Ground-state phase diagram of the hard-core lattice gas on the rectangular lattice

The infinite rectangular lattice consists of the integer points (x, y), with metric R² = x² + 2y². Each site has an occupation n = 0 or 1, and H = Σ V nᵢnⱼ − Σ μ nᵢ, counting each pair once, with couplings labelled by symmetry class. No two particles may form a pair of class 1, 2, 3, 4 or 5.

class | R² | example | pairs per site
1 | 1 | (0,0) to (1,0) | 1
2 | 2 | (0,0) to (0,1) | 1
3 | 3 | (0,0) to (1,1) | 2
4 | 4 | (0,0) to (2,0) | 1
5 | 6 | (0,0) to (2,1) | 2
7 | 9 | (0,0) to (1,2) | 2
7′ | 9 | (0,0) to (3,0) | 1

Bound the ground-state energy per site, E₀, for all real V₇, V₇′ and μ.

With spatial averages θ = ⟨n⟩ and P = ⟨nᵢnⱼ⟩, the energy per site is E = −μθ + 2V₇P₇ + V₇′P₇′. An inequality that holds in every state of a small cluster can be averaged over all the cluster's symmetry images. That makes it a linear constraint on these moments in any configuration, periodic or not. Below, a, b, c, … are the values on a cluster's sites, in order, and brackets give the classes of their pairs.

On the pair a (0,0), b (3,0) [in class 7′], L₁ = ⟨a(1−b)⟩ = θ − P₇′ ≥ 0.
On the triangle a (0,0), b (2,0), c (1,2) [ab excluded; ac, bc in class 7], the integer N = a+b−c has ⟨N⟩ = θ and ⟨N²⟩ = 3θ − 4P₇, so N(N−1) ≥ 0 gives L₂ = θ − 2P₇ ≥ 0.
On a (0,0), b (1,0), c (2,0), d (0,1), e (1,1), f (2,1) [all pairs excluded], only one particle fits, so L₃ = 1 − 6θ ≥ 0.
On a (0,0), b (1,0), c (2,0), d (−1,1), e (0,1), f (1,1), g (2,1), k (0,2), l (1,2), add these lines, whose means follow the arrows:
  l − (a + b + d + e + f + g + k) → −6θ
  bk − al − 2cl → −2P₇
  dg → P₇′
  ak − bl → 0, in a further class 6, with R² = 8
Over 18 allowed states the least sum is −1, so L₄ = 1 − 6θ − 2P₇ + P₇′ ≥ 0.

These, with the obvious P₇ ≥ 0 and P₇′ ≥ 0, enclose a polytope with 5 vertices. As E is linear, its least value at a vertex bounds E₀ from below.

vertex | k with Lₖ = 0 | θ | P₇ | P₇′ | E
I | 1, 2 | 0 | 0 | 0 | 0
II | 1, 2, 3, 4 | 1/6 | 1/12 | 1/6 | (V₇ + V₇′ − μ)/6
III | 1, 3 | 1/6 | 0 | 1/6 | (V₇′ − μ)/6
IV | 3, 4 | 1/6 | 0 | 0 | −μ/6
V | 2, 4 | 1/7 | 1/14 | 0 | (V₇ − μ)/7

Periodic structures realize these:
I: the empty lattice.
II: particles only where 2x − y ≡ 0 mod 6 (6-site cell).
III: particles only where 2x + 3y ≡ 0 mod 6 (6-site cell).
IV: particles only where x + 3y ≡ 0 mod 6 (6-site cell).
V: particles only where 2x − y ≡ 0 mod 7 (7-site cell).

As all 5 are realized, the bound is always exact. A realized vertex is a ground state wherever no adjacent vertex (in brackets) is lower:
I: V₇ + V₇′ ≥ μ (II), V₇′ ≥ μ (III), μ ≤ 0 (IV), V₇ ≥ μ (V).
II: μ ≥ V₇ + V₇′ (I), V₇ ≤ 0 (III), V₇ + V₇′ ≤ 0 (IV), μ ≥ V₇ + 7V₇′ (V).
III: μ ≥ V₇′ (I), V₇ ≥ 0 (II), V₇′ ≤ 0 (IV).
IV: μ ≥ 0 (I), V₇ + V₇′ ≥ 0 (II), V₇′ ≥ 0 (III), 6V₇ + μ ≥ 0 (V).
V: μ ≥ V₇ (I), V₇ + 7V₇′ ≥ μ (II), 6V₇ + μ ≤ 0 (IV).

The last table starts from the box in which each moment has its own range, and admits the Lₖ by cluster size. It counts the region's vertices and those that a structure realizes. The searches whose results were kept took 0.06 s, with candidate clusters and inequalities already listed.

inequalities | vertices | realized | relative volume
none | 8 | 1 | 1400
up to 2 sites | 6 | 1 | 698
up to 3 sites | 5 | 1 | 233
up to 6 sites | 5 | 4 | 1.08
up to 9 sites | 5 | 5 | 1.00